O(8) quantum rotors on the rectangular lattice

Each site of the infinite rectangular lattice has a unit vector n with 8 components, whose squared angular momentum L² has levels l(l + 6). A site has 2 horizontal bonds and 2 vertical bonds.
H = ½ Σ L_i² − 20 Σ_horizontal n_i·n_j − 10 Σ_vertical n_i·n_j.
Bound the ground-state energy per site, e.

Bounds are rounded outwards (lower ones down, upper ones up). Gaps come from the printed bounds.

Write the coupling as −30n·γn, where the matrix γ has 1/3 on horizontal bonds and 1/6 on vertical bonds. Then −1 ≤ γ ≤ 1, and dropping L² gives e ≥ −30. Next give each bond the share |γ_ij| of its ends' kinetic energy. Its ground state is rotation invariant, and there it is |γ_ij| times the pendulum L² − 60 cos θ, with cos θ = n_i·n_j, which is tridiagonal on the zonal harmonics C_l, since cos θ C_l = ((l + 6)C_(l+1) + l C_(l−1))/(2l + 6). Its off-diagonal entries are negative, so putting any positive numbers in place of the C_l bounds it by the least ratio of a row's value to its C_l. Successive ratios C_l/C_(l−1) = 0.495, 0.411, 0.344, 0.291, 0.248, 0.219, 0.257, 1, 1, … give at least −29.74. The shares add up to ½ per site, so e ≥ −14.870.

Completing a square gives L_i² ≥ div F_i − F_i² for any tangent field F_i. For a matrix B = b(γ), let F_i be the part of (Bn)_i tangent to the sphere, and s = n_i·(Bn)_i. Then L_i² ≥ 7(B_ii − s) + s² − (Bn)_i², and s² − 7s ≥ −49/4. What is left of H is a quadratic form in unit vectors, which its extreme eigenvalue bounds, so
e ≥ (7/2) tr b − 49/8 − ½ max(b² + 60γ),
with the trace taken per site and the maximum over −1 ≤ γ ≤ 1. Closed walks, with steps u = 1/3 and v = 1/6, give tr γ² = 2u² + 2v² = 5/18, tr γ⁴ = 6u⁴ + 24u²v² + 6v⁴ = 11/72 and tr γ⁶ = 20u⁶ + 180u⁴v² + 180u²v⁴ + 20v⁶ ≈ 0.105, while tr γ = tr γ³ = tr γ⁵ = 0.
b = 6.62 − 4.53γ has tr b = 6.62 and b² + 60γ = 43.8244 + 0.0228γ + 20.5209γ² ≤ 64.369, so e ≥ −15.140.
b = 7.72 − 4.55γ − 2.08γ² has tr b ≈ 7.14222 and b² + 60γ = 59.5984 − 10.252γ − 11.4127γ² + 18.928γ³ + 4.3264γ⁴ ≤ 61.189, so e ≥ −11.722.
b = 7.78 − 3.87γ − 1.91γ² − 1.24γ³ has tr b ≈ 7.24944 and b² + 60γ = 60.5284 − 0.2172γ − 14.7427γ² − 4.511γ³ + 13.2457γ⁴ + 4.7368γ⁵ + 1.5376γ⁶ ≤ 60.578, so e ≥ −11.041.
The spherical model's b = √(60 − 60γ) has tr b ≥ 7.38776 by Gauss quadrature, so e ≥ −10.268, which is the spin-wave energy less 49/8.

From above, independent rotors with |ψ|² = exp(κ cos θ) have ⟨cos θ⟩ = m(κ) = I₄(κ)/I₃(κ) and energy (7/8)κm − 30m². At κ = 12, m = 0.7410 and e ≤ −8.691. The bound from a Jastrow state, |ψ|² = exp(−0.16 × potential energy), is only −4.122. If |ψ|² is the distribution of the directions of correlated Gaussian vectors, the bound is only −8.609.

The table collects the lower bounds, by the degree of b. Gaps to −8.691 are relative to the best trial state's |e|, 8.691.
method | e ≥ | gap | seconds
single bonds | −14.870 | 71% | –
degree 1 | −15.140 | 74% | 0.006
degree 2 | −11.722 | 35% | 0.007
degree 3 | −11.041 | 27% | 0.01
degree 5 | −10.519 | 21% | 0.02
degree 8 | −10.351 | 19% | 0.06
square root | −10.268 | 18% | 0.1
So −10.268 ≤ e ≤ −8.691. Second-order perturbation theory gives −(400 + 100)/56 ≈ −8.929, which isn't excluded. Spin waves give −30 + 7/2 × 7.388 ≈ −4.14, above a trial state.
The structure factor S(k) averages to n² = 1 over the zone. For k ≠ 0, reflection positivity caps each component's susceptibility at 1/ε, with ε = 60(1 − γ(k)), and its double commutator with H is 7/8. So S(k) ≤ ½√(56/ε), whose average is at most ½√56 × 0.17. The rest, at least 0.36, must sit at k = 0, which proves long-range order.

With the coupling scaled, and the better lower bound's gap relative to the size of the upper bound:
factor | e ≥ (bonds) | e ≥ (square root) | e ≤ | state | gap
1/8 | −0.4806 | −0.1605 | −0.1325 | Jastrow | 21%
1/4 | −1.715 | −0.656 | −0.502 | Gaussian | 31%
1/2 | −5.40 | −2.85 | −2.16 | Gaussian | 32%
2 | −36.99 | −29.56 | −27.41 | product | 7.8%
4 | −85.80 | −74.42 | −71.51 | product | 4.1%
16 | −407.80 | −382.70 | −377.26 | product | 1.4%